A gap from dropping squares of the density: one O–O σ bond and three lone pairs of hydrogen peroxide with its H3–O1–O2–H4 dihedral at 180°

Hydrogen peroxide (H₂O₂, SMILES OO, with its heavy atoms numbered from the left), with its H3–O1–O2–H4 dihedral at 180°. Bond lengths in Å: O1–O2 1.42. We keep 8 electrons in 5 localized RHF/6-31G orbitals, and freeze the other 10. Filled in the mean field: 1 = sp(O1), 2 = σ(O1–O2), 3 = p(O1), 4 = p(O2). Empty: 5 = σ*(O1–O2).
H = Σ h_pq E_pq + ½ Σ (pq|rs) (E_pq E_rs − δ_qr E_ps), where E_pq = a†_p↑ a_q↑ + a†_p↓ a_q↓. It is defined by these rounded integrals, in millihartree, with h_pq = h_qp and (pq|rs) = (qp|rs) = (rs|pq). Any others are small, and are set to zero.
h11 = −4809, h22 = −4833, h33 = −4477, h44 = −3733, h55 = −4177, h12 = −293, h15 = −173, h25 = −344, h34 = −64
(11|11) = 905, (11|22) = 544, (11|33) = 740, (11|44) = 313, (11|55) = 571, (22|22) = 717, (22|33) = 566, (22|44) = 566, (22|55) = 692, (33|33) = 795, (33|44) = 334, (33|55) = 578, (44|44) = 795, (44|55) = 578, (55|55) = 710
(12|12) = 41, (13|13) = 111, (14|14) = 1, (15|15) = 57, (23|23) = 29, (24|24) = 29, (25|25) = 226, (34|34) = 2, (35|35) = 27, (45|45) = 27
(11|12) = 9, (11|15) = −17, (11|25) = 194, (11|34) = −7, (22|12) = 41, (22|15) = 59, (22|34) = 2, (33|12) = 22, (33|15) = 6, (33|25) = 186, (33|34) = −5, (44|12) = 9, (44|15) = 49, (44|25) = −186, (44|34) = −5, (55|12) = 25, (55|15) = 45, (55|34) = −4
(12|15) = 44, (12|25) = 18, (12|34) = 3, (13|14) = −3, (13|23) = 25, (13|24) = 9, (13|35) = 18, (13|45) = −2, (14|24) = −2, (14|45) = 3, (15|25) = −13, (15|34) = 3, (23|24) = 9, (23|35) = 26, (23|45) = −4, (24|35) = 4, (24|45) = −26, (35|45) = −2

The aim is a proved window on the lowest singlet level of one symmetry, with a gap that comes from an operator below H whose levels can be written down. The exact low levels and their states were computed first, by diagonalization. No proof relies on them, but they were used to pose the problem, and help to choose the symmetry, where to start, which bounds to try or keep and when to stop. A ket such as |22ud2⟩ is the normalized, spin-adapted configuration with those occupations n1, n2, …, where u and d are single electrons that raise and lower the running spin by ½ (Condon–Shortley phases, creators in orbital order). Numbers are shown rounded, so 0.00 need not be exactly zero, and bounds are rounded outwards. Any number whose inputs aren't all shown comes from unrounded values, and a list of the lowest or largest may stop within a tie.

Setting up
Every term of H conserves the parity of n3 + n4. E₁ ≤ E₂ ≤ … are the levels of H on the 9 singlet configurations of 8 electrons with n3 + n4 even.
Measure energies from ⟨22220|H|22220⟩ = −20666. The mean field of |22220⟩, F_pq = h_pq + Σ_r n_r [(pq|rr) − ½(pr|rq)], has F11 = −863, F22 = −863, F33 = −544, F44 = −544, F55 = 324, F12 = −204 and F34 = −90, with the rest at most 1 in size.
The lowest diagonal energies:
  |22220⟩ at 0
  ⟨22ud2|H|22ud2⟩ = 2F55 − F33 − F44 + (55|55) + (33|44) − 2(33|55) − 2(44|55) + (34|34) + (35|35) + (45|45) = 2·324 + 544 + 544 + 710 + 334 − 2·578 − 2·578 + 2 + 27 + 27 = 524 (p(O1) p(O2) → σ*²)
  ⟨u222d|H|u222d⟩ = F55 − F11 − (11|55) + 2(15|15) = 324 + 863 − 571 + 2·57 = 730 (sp(O1) → σ*)
  ⟨2u22d|H|2u22d⟩ = F55 − F22 − (22|55) + 2(25|25) = 324 + 863 − 692 + 2·226 = 947 (σ → σ*)
  |22202⟩ at 983, |22022⟩ at 983

A trial state for E₁
Let ψ be the normalized lowest state in a trial space of selected configurations, with the mean μ (an upper bound), the residual r = (H − μ)ψ and the variance σ² = |r|². Select |22220⟩. Then μ = 0.0 and σ² = 56100. Adding a configuration f, with residual r and Δ = H_ff − μ, should lower μ by the second-order gain √(Δ²/4 + r²) − Δ/2 ≈ r²/Δ. Each addition cancels its share of σ², but brings new residuals.
Candidates to add:
  |20222⟩ (σ² → σ*²): r = 226, Δ = 1485, gain 34, share 91%
  |02222⟩: r = 57, Δ = 1819, gain 1.8, share 6%
Add |20222⟩, the best one of these for μ. Then μ = −33.6 and σ² = 6710. Instead, |02222⟩ gives μ = −1.8, σ² = 52400. If the first level is E and the second is at least β > μ, then ⟨(H − E)(H − β)⟩ ≥ 0 gives Temple's bound E ≥ μ − σ²/(β − μ), whose last term is the loss.

Dropping every square
For any occupations ν, put ρ_pp = n_p − ν_p and, for p < q, ρ_pq = E_pq + E_qp. With a and b running over these pairs, H = c + Σ u_a ρ_a + W, where W = ½ Σ (a|b) ρ_a ρ_b and u_pq = h_pq + Σ_r [ν_r (pq|rr) − ½(pr|rq)]. Any part of W with a positive definite matrix is a sum of squares and can be dropped, as in Onsager's argument.
Take ν from |22220⟩, so that u_pq = F_pq + ½ Σ_r (ν_r − 1)(pr|rq):
  u11 = −863 + ½(905 + 41 + 111 + 1 − 57) = −362.5
  u22 = −863 + ½(41 + 717 + 29 + 29 − 226) = −568
  u33 = −544 + ½(111 + 29 + 795 + 2 − 27) = −89
  u44 = −544 + ½(1 + 29 + 2 + 795 − 27) = −144
  u55 = 324 + ½(57 + 226 + 27 + 27 − 710) = 137.5
  u12 = −204 + ½(9 + 41 + 25 − 2 + 13) = −161
  u25 = 0 + ½(44 + 26 − 26) = 22
  u15 = −12.5, u34 = −91
There W has the mean ½ Σ (pq|pq)⟨ρ_pq²⟩ = 57 + 226 + 27 + 27 = 337, so c = −337. The matrix (a|b) is positive definite, by an exact check, so W ≥ 0. That leaves the one-electron operator 1990 + Σ u_pq E_pq. Rotating the orbitals within each symmetry to diagonalize u turns its diagonal into −275.4, −656.5, −21.4, −211.6 and 138.8. The lowest fillings in this sector:
  22220, one singlet: 1990 − 2·275.4 − 2·656.47 − 2·21.44 − 2·211.56 = −339.7
  22022, one singlet: −339.7 + 2·21.44 + 2·138.84 = −19.1
  12221, one singlet: −339.7 + 275.4 + 138.8 = 74.5
So E₁ ≥ −340 and E₂ ≥ −20. With β = −20, E₁ ≥ −33.6 − 6710/13.6 = −527.

Keeping the Coulomb terms
For a diagonal bound, keep back C = ½κ Σ (pp|qq) ρ_pp ρ_qq − ½η Σ ρ_pp² from W, and borrow ½ε ρ_pq² for each p < q, with ε large enough that the rest is positive definite given Σ ρ_pp = 0. Since ρ_pq is at most m = 2 − |n_p + n_q − 2| in size, H is at least the diagonal B = c + Σ u_pp ρ_pp + C − Σ |u_pq| m − ½ε Σ m². Scan 21 pairs of κ and η. With β for level 2 of B, these rows have the best pair and some others:
  κ = 0 and η = 0: ε = 0, β = −66
  κ = 0.5 and η = 0: ε = 85.5, β = −401
  κ = 0.8 and η = 0: ε = 550, β = −3908
  κ = 1 and η = 5: ε = 20212.5, β = −161088
  κ = 1 and η = 10: ε = 9993.5, β = −79356
  κ = 1 and η = 20: ε = 4884, β = −38520
  κ = 1 and η = 40: ε = 2329.5, β = −18164
With κ = 0 and η = 0, an exact check allows ε = 0, and B is lowest in this sector for these occupations:
  22220, one singlet: −337 + 0 + 0 − 69 + 0 = −406
  22022, one singlet: −337 + 453 + 0 − 182 + 0 = −66
  12221, one singlet: −337 + 500 + 0 − 208 + 0 = −45
So E₁ ≥ −406 and E₂ ≥ −66. With β = −66, which isn't above μ, there's no bound yet.

Giving the squares back to the lowest configurations
On |22220⟩, |22022⟩, |u222d⟩, |22ud2⟩, |22202⟩, |2u22d⟩ and |02222⟩, B is −406, −66, −45, −11, 44, 151 and 316, whereas H_ff is 0, 983, 730, 524, 983, 947 and 1819. On the rest, B ≥ 511. Of six such sets of lowest configurations that were tried, this one best combines a wide gap with a small matrix.
Let i and j run over a model space, and on the span of the other configurations let H be at least a diagonal matrix with entries b_f > e. Completing the square in their amplitudes folds them into the effective Hamiltonian M_ij = H_ij − Σ_f H_if H_fj/(b_f − e) (Löwdin's partitioning). As H − e has no more negative eigenvalues than M − e, and M falls as e rises, level k is at least the lesser of e and M's k-th eigenvalue.
Fold into |22220⟩, |22022⟩, |u222d⟩, |22ud2⟩, |22202⟩, |2u22d⟩ and |02222⟩, with b_f = B_f and e = 315. This e is a round value near the best one, which was found numerically. The largest terms:
  |20222⟩: couplings 226, 29, −25, −13, 29, 0, 41; H_ff = 1485, b_f − e = 393
  |ud222⟩: couplings 18, −35, 238, 9, 2.8, 33, −212; H_ff = 1426, b_f − e = 197
Then:
  M11 = 0 − 226²/393 − 18²/197 = −132
  M22 = 983 − 35²/197 − 29²/393 = 975
  M33 = 730 − 238²/197 − 25²/393 = 441
  M44 = 524 − 13²/393 − 9²/197 = 523
  M37 = 86 + 238·212/197 + 25·41/393 = 345
M's lower triangle:
  |22220⟩: −131.7
  |22022⟩: 14, 975
  |u222d⟩: −9, 19, 440.8
  |22ud2⟩: 9, −126, −14, 523
  |22202⟩: 10, 0.4, −6, −128, 981
  |2u22d⟩: −3, −31, 113, −2, 36, 941
  |02222⟩: 53, 70, 345, 15, 1, −27, 1586
Its lowest eigenvalues are −134.5, 321.5, 463, 922 and 1013. So E₂ ≥ 315. With β = 315, E₁ ≥ −33.6 − 6710/349 = −52.9.
Keeping squares within bonds was also tried, and gives β = −137 (computed), so it isn't used.

Improving the trial state for E₁
Candidates to add:
  |22202⟩: r = 0.989·27 − 0.147·29 = 22.44, Δ = 1017, gain 0.495, share 7.5%
  |22022⟩: r = 0.989·27 − 0.147·29 = 22.44, Δ = 1017, gain 0.495, share 7.5%
  |ud222⟩ (sp(O1) σ → σ*²): r = 0.1472·257.4 + 0.989·18.4 = 56.1, Δ = 1460, gain 2.15, share 47%
  |02222⟩ (sp(O1)² → σ*²): r = 0.989·57 − 0.147·41 = 50.3, Δ = 1853, gain 1.4, share 38%
Add |ud222⟩ and |02222⟩, the best two of these for the window. Then μ = −37.71 and σ² = 1030. So E₁ ≥ −37.7097 − 1030/353 = −40.63. From here, aim for a window of at most 1 on E₁.
Candidates to add:
  |22202⟩ (p(O2)² → σ*²): r = 22.05, Δ = 1021, gain 0.48, share 47%
  |22ud2⟩: r = 4.21, Δ = 562, gain 0.0315, share 2%
  |22022⟩ (p(O1)² → σ*²): r = 20.2, Δ = 1021, gain 0.40, share 40%
  |u222d⟩: r = −10.7, Δ = 768, gain 0.15, share 11%
This step's goal is to bring the window on E₁ below 0.92. Steps of one configuration were tried first, but the best falls short of that. Add |22202⟩ and |22022⟩, the best two of these for the window. Then μ = −38.59 and σ² = 192. So E₁ ≥ −38.588 − 192/354 = −39.14.

Result
So E₁ lies in [−39.14, −38.58], a window of 0.56. Diagonalization gives E₁ = −38.901 and E₂ = 459 (computed).
Temple's loss with each β, for the states with σ² = 6710 and 192:
  no squares kept, β = −20: 490 and 10
  Coulomb terms, β = −66: no bound
  folding, β = 315: 19 and 0.54
  the exact E₂, β = 459: 14 and 0.39

A second case: one O–O σ bond and three lone pairs of hydrogen peroxide with its H3–O1–O2–H4 dihedral at 0°

Hydrogen peroxide (H₂O₂, SMILES OO, with its heavy atoms numbered from the left), turned about its O1–O2 bond so that the dihedral H3–O1–O2–H4 is 0° (from 180°). Bond lengths in Å: O1–O2 1.42. We keep 8 electrons in 5 localized RHF/6-31G orbitals, and freeze the other 10. Filled in the mean field: 1 = sp(O1), 2 = σ(O1–O2), 3 = p(O1), 4 = p(O2). Empty: 5 = σ*(O1–O2).
Now H has these integrals:
h11 = −4821, h22 = −4836, h33 = −4493, h44 = −3743, h55 = −4188, h12 = −297, h15 = −172, h25 = −345, h34 = −63
(11|11) = 906, (11|22) = 544, (11|33) = 744, (11|44) = 312, (11|55) = 572, (22|22) = 716, (22|33) = 566, (22|44) = 566, (22|55) = 691, (33|33) = 797, (33|44) = 334, (33|55) = 579, (44|44) = 797, (44|55) = 579, (55|55) = 709
(12|12) = 41, (13|13) = 114, (14|14) = 1, (15|15) = 58, (23|23) = 29, (24|24) = 29, (25|25) = 226, (34|34) = 2, (35|35) = 27, (45|45) = 27
(11|12) = 8, (11|15) = −19, (11|25) = 195, (11|34) = −7, (22|12) = 43, (22|15) = 59, (22|34) = 2, (33|12) = 24, (33|15) = 7, (33|25) = 186, (33|34) = −6, (44|12) = 10, (44|15) = 49, (44|25) = −186, (44|34) = −6, (55|12) = 27, (55|15) = 46, (55|34) = −4
(12|15) = 45, (12|25) = 18, (12|34) = 3, (13|14) = −4, (13|23) = 25, (13|24) = 9, (13|35) = 18, (13|45) = −2, (14|24) = −2, (14|45) = 3, (15|25) = −12, (15|34) = 3, (23|24) = 9, (23|35) = 26, (23|45) = −4, (24|35) = 4, (24|45) = −26, (35|45) = −2

The aim is a proved window on the lowest singlet level of one symmetry, with a gap that comes from an operator below H whose levels can be written down. Again the exact levels and states were used to pose the problem, and help to choose the symmetry, where to start, which bounds to try or keep and when to stop.

Setting up
Every term of H conserves the parity of n3 + n4. E₁ ≤ E₂ ≤ … are the levels of H on the 9 singlet configurations of 8 electrons with n3 + n4 even.
Measure energies from ⟨22220|H|22220⟩ = −20738. The mean field of |22220⟩ has F11 = −871, F22 = −867, F33 = −553, F44 = −554, F55 = 316, F12 = −201 and F34 = −90.
The lowest diagonal energies:
  |22220⟩ at 0
  ⟨22ud2|H|22ud2⟩ = 2F55 − F33 − F44 + (55|55) + (33|44) − 2(33|55) − 2(44|55) + (34|34) + (35|35) + (45|45) = 2·316 + 553 + 554 + 709 + 334 − 2·579 − 2·579 + 2 + 27 + 27 = 522 (p(O1) p(O2) → σ*²)
  ⟨u222d|H|u222d⟩ = F55 − F11 − (11|55) + 2(15|15) = 316 + 871 − 572 + 2·58 = 731 (sp(O1) → σ*)
  ⟨2u22d|H|2u22d⟩ = F55 − F22 − (22|55) + 2(25|25) = 316 + 867 − 691 + 2·226 = 944 (σ → σ*)

A trial state for E₁
Select |22220⟩. Then μ = 0.0 and σ² = 56200.
Candidates to add:
  |20222⟩ (σ² → σ*²): r = 226, Δ = 1479, gain 34, share 91%
  |02222⟩: r = 58, Δ = 1817, gain 1.8, share 6%
Add |20222⟩, the best one of these for μ. Then μ = −33.76 and σ² = 6590. Instead, |02222⟩ gives μ = −1.8, σ² = 52300.

Dropping every square
Take ν from |22220⟩, so that u_pq = F_pq + ½ Σ_r (ν_r − 1)(pr|rq):
  u11 = −871 + ½(906 + 41 + 114 + 1 − 58) = −369
  u22 = −867 + ½(41 + 716 + 29 + 29 − 226) = −572.5
  u33 = −553 + ½(114 + 29 + 797 + 2 − 27) = −95.5
  u44 = −554 + ½(1 + 29 + 2 + 797 − 27) = −153
  u55 = 316 + ½(58 + 226 + 27 + 27 − 709) = 130.5
  u12 = −201 + ½(8 + 43 + 25 − 2 + 12) = −158
  u25 = 0 + ½(45 + 26 − 26) = 22.5
  u15 = −13, u34 = −92.5
There W has the mean ½ Σ (pq|pq)⟨ρ_pq²⟩ = 58 + 226 + 27 + 27 = 338, so c = −338. The matrix (a|b) is positive definite, by an exact check, so W ≥ 0. That leaves the one-electron operator 2042 + Σ u_pq E_pq. Rotating the orbitals within each symmetry to diagonalize u turns its diagonal into −284.0, −658.9, −27.4, −221.1 and 131.9. The lowest fillings in this sector:
  22220, one singlet: 2042 − 2·284.0 − 2·658.9 − 2·27.4 − 2·221.1 = −340.8
  22022, one singlet: −340.8 + 2·27.4 + 2·131.9 = −22.2
  12221, one singlet: −340.8 + 284.0 + 131.9 = 75.1
So E₁ ≥ −341 and E₂ ≥ −23. With β = −23, E₁ ≥ −33.76 − 6587/10.76 = −646.

Keeping the Coulomb terms
Scan 21 pairs of κ and η. With β for level 2 of B, these rows have the best pair and some others:
  κ = 0 and η = 0: ε = 0, β = −71
  κ = 0.5 and η = 0: ε = 84.5, β = −399
  κ = 0.8 and η = 0: ε = 547, β = −3890
  κ = 1 and η = 5: ε = 20291, β = −161723
  κ = 1 and η = 10: ε = 10033, β = −79679
  κ = 1 and η = 20: ε = 4904, β = −38687
  κ = 1 and η = 40: ε = 2340, β = −18255
With κ = 0 and η = 0, an exact check allows ε = 0, and B is lowest in this sector for these occupations:
  22220, one singlet: −338 + 0 + 0 − 71 + 0 = −409
  22022, one singlet: −338 + 452 + 0 − 185 + 0 = −71
  12221, one singlet: −338 + 499.5 + 0 − 206.5 + 0 = −45
So E₁ ≥ −409 and E₂ ≥ −71. With β = −71, which isn't above μ, there's no bound yet.

Giving the squares back to the lowest configurations
On |22220⟩, |22022⟩, |u222d⟩, |22ud2⟩, |22202⟩, |2u22d⟩ and |02222⟩, B is −409, −71, −45, −13.5, 44, 149 and 319, whereas H_ff is 0, 982, 731, 522, 984, 944 and 1817. On the rest, B ≥ 512. Of six such sets of lowest configurations that were tried, this one best combines a wide gap with a small matrix.
Fold into |22220⟩, |22022⟩, |u222d⟩, |22ud2⟩, |22202⟩, |2u22d⟩ and |02222⟩, with b_f = B_f and e = 315. This e is a round value near the best one, which was found numerically. The largest terms:
  |20222⟩: couplings 226, 29, −25, −13, 29, 0, 41; H_ff = 1479, b_f − e = 392
  |ud222⟩: couplings 17, −35, 240, 9, 2.8, 31, −202; H_ff = 1422, b_f − e = 198
Then:
  M11 = 0 − 226²/392 − 17²/198 = −132
  M22 = 982 − 35²/198 − 29²/392 = 974
  M33 = 731 − 240²/198 − 25²/392 = 438
  M44 = 522 − 13²/392 − 9²/198 = 521
  M37 = 92 + 240·202.2/198 + 25·41/392 = 340
M's lower triangle:
  |22220⟩: −132
  |22022⟩: 13, 974
  |u222d⟩: −6, 19, 438.4
  |22ud2⟩: 9, −125, −14, 521
  |22202⟩: 10, 0.4, −6, −126, 982
  |2u22d⟩: −3, −31, 112, −1, 36, 939
  |02222⟩: 52, 75, 340, 16, 1, −32, 1606
Its lowest eigenvalues are −134, 323, 462, 921 and 1011. So E₂ ≥ 315. With β = 315, E₁ ≥ −33.76 − 6590/349 = −52.7.
Keeping squares within bonds was also tried, and gives β = −141 (computed), so it isn't used.

Improving the trial state for E₁
Candidates to add:
  |22202⟩: r = 0.989·27 − 0.15·29 = 22.4, Δ = 1018, gain 0.49, share 8%
  |22022⟩: r = 0.989·27 − 0.15·29 = 22.4, Δ = 1016, gain 0.49, share 8%
  |ud222⟩ (sp(O1) σ → σ*²): r = 0.148·252 + 0.989·17 = 54, Δ = 1456, gain 2.0, share 44%
  |02222⟩ (sp(O1)² → σ*²): r = 0.989·58 − 0.148·41 = 51.3, Δ = 1851, gain 1.4, share 40%
Add |ud222⟩ and |02222⟩, the best two of these for the window. Then μ = −37.70 and σ² = 991. So E₁ ≥ −37.70 − 991/353 = −40.51.

Result
So E₁ lies in [−40.51, −37.7], a window of 2.81. Diagonalization gives E₁ = −38.843 and E₂ = 459 (computed).
Temple's loss with each β, for the states with σ² = 6590 and 991:
  no squares kept, β = −23: 610 and 67
  Coulomb terms, β = −71: no bound
  folding, β = 315: 19 and 2.8
  the exact E₂, β = 459: 13 and 2.0